Ground-state bootstrap of two coupled Kerr oscillators with one- and two-photon driving

Bosonic modes a and b have, with no cut-off on the number of quanta,
  H = a†²a² − 3a†a − 3(a† + a) + 2b†²b² − 2(b†² + b²) − 2(a†b + b†a).
Bound its lowest eigenvalue E₀ on both sides.

Bounds, including derived ones, are rounded outwards (lower ones down, upper ones up). Widths and growth factors come from the printed numbers, and keep two significant digits.

Means are taken in a ground state, averaged over complex conjugation, so they are real. The equations of motion are
  [a, H] = 2a†a² − 3a − 2b − 3
  [b, H] = 4b†b² − 2a − 4b†
Stationarity, ⟨[O, H]⟩ = 0, gives
  O = a: 2⟨a†a²⟩ − 3⟨a⟩ − 2⟨b⟩ − 3 = 0
  O = b: 4⟨b†b²⟩ − 2⟨a⟩ − 4⟨b⟩ = 0
  O = a²: 4⟨a†a³⟩ − 4⟨a²⟩ − 4⟨ab⟩ − 6⟨a⟩ = 0
  O = a†b: −2⟨a†b†a²⟩ + 4⟨b†²ab⟩ − 2⟨a†a⟩ − 4⟨ab⟩ + 3⟨b†a⟩ + 2⟨b†b⟩ + 3⟨b⟩ = 0
  O = ab: 2⟨a†a²b⟩ + 4⟨b†ab²⟩ − 2⟨a²⟩ − 3⟨ab⟩ − 4⟨b†a⟩ − 2⟨b²⟩ − 3⟨b⟩ = 0
No operator lowers the ground energy, so ⟨O†[H, O]⟩ ≥ 0:
  O = a: −2⟨a†²a²⟩ + 3⟨a†a⟩ + 2⟨b†a⟩ + 3⟨a⟩ ≥ 0
  O = a†: 2⟨a†²a²⟩ + ⟨a†a⟩ − 2⟨b†a⟩ − 3⟨a⟩ − 3 ≥ 0
  O = b: −4⟨b†²b²⟩ + 2⟨b†a⟩ + 4⟨b²⟩ ≥ 0
  O = b†: 4⟨b†²b²⟩ − 2⟨b†a⟩ − 4⟨b²⟩ + 8⟨b†b⟩ ≥ 0
  O = a†a: 2⟨b†a⟩ + 3⟨a⟩ ≥ 0
  O = a†b: 2⟨a†²b†a²b⟩ − 4⟨a†b†²ab²⟩ + 2⟨a†b†a²⟩ + 4⟨a†ab²⟩ + ⟨a†b†ab⟩ − 2⟨b†²ab⟩ − 4⟨b†²b²⟩ − 3⟨b†ab⟩ + 2⟨b†a⟩ + 4⟨b²⟩ − 3⟨b†b⟩ ≥ 0

For a short certificate, H equals −22.4 + v†Gv, where the positive pivots of G's Gaussian elimination show that it is a sum of squares:
  v = (b†b, a†a, b, a, b†, a†, 1), G = [2, 0, 1.833, −0.1011, −1.833, 0.1011, −3.793; 0, 1, −0.1029, 0.6801, 0.1029, −0.6801, −3.264; 1.833, −0.1029, 3.847, −1.918, −2, −0.411, −1.006; −0.1011, 0.6801, −1.918, 1.9051, 0.411, 0, −3.776; −1.833, 0.1029, −2, 0.411, 1.739, −0.082, 2.839; 0.1011, −0.6801, −0.411, 0, −0.082, 0.6229, 1.4561; −3.793, −3.264, −1.006, −3.776, 2.839, 1.4561, 20.0381], pivots ≈ 2.0, 1.0, 2.2, 0.0086, 0.0026, 0.0019, 0.060
So E₀ ≥ −22.4.

By themselves, squares O†O with O above degree 2 add nothing, since their leading terms can't cancel. They count in the rows that impose both ⟨O†O⟩ ≥ 0 and ⟨O†[H, O]⟩ ≥ 0. The table has the least and greatest ⟨H⟩ that the constraints allow, for all O up to a degree, from exactly checked semidefinite duals. The width between them is relative to 1.49, the best upper bound's gain over the best coherent state, whose energy is about −20.458.

constraints | free moments | lower | upper | width | seconds
squares only | 37 | −21.9479 | none | — | 0.04
both, degree 2 | 51 | −21.9478 | −8.12 | 9.3 | 0.1
both, degree 3 | 120 | −21.9446771 | −21.930 | 0.0099 | 2
both, degree 4 | 228 | −21.94467267 | −21.94467202 | 4.4×10⁻⁷ | 26

A trial state with 30 oscillator states a mode gives E₀ ≤ −21.94467266. With constraints left out at degree 3, each bound's distance from the opposite end of the best interval, [−21.94467267, −21.94467266], grows by the factor in brackets:

restriction | lower | upper
O above degree 2 only annihilates | −21.9463 (×370) | −10.50 (×780)
O above degree 2 has at most one creation operator | −21.94510 (×96) | −19.86 (×140)
no O above degree 2 mixes modes | −21.94486 (×42) | −19.21 (×190)
⟨O†[H, O]⟩ ≥ 0 only to degree 2, stationarity kept | −21.944757 (×19) | −20.81 (×77)
⟨O†O⟩ only to degree 2 | −21.9461 (×320) | −20.82 (×77)

With ⟨H⟩ at most the trial state's energy, the constraints bound other means, beside uncertified values.

mean of | certified at degree 3 | an optimum with squares only
a†a | [3.38030, 3.38032] | 3.38
b†b | [1.78748, 1.78750] | 1.79
a†²a² | [9.45278, 9.45284] | 9.45
a† + a | [3.55801, 3.55803] | 3.56
a†² + a² | [5.43905, 5.43908] | 5.43
a†b + b†a | [4.79892, 4.79895] | 4.80
a†b† + ab | [4.57714, 4.57717] | 4.57
a†b†ab | [5.86268, 5.86273] | 5.86

The best coherent state, rounded to a = 1.8 and b = 1.3, gives E₀ ≤ −20.430. The ratio ⟨a†²a²⟩/⟨a†a⟩² is in [0.8272, 0.8273], so the number distribution is narrower than Poisson's. The variance of a + a† is in [0.5400, 0.5403], below the vacuum's 1. The covariance of a†a and b†b is negative, in [−0.17965, −0.17948].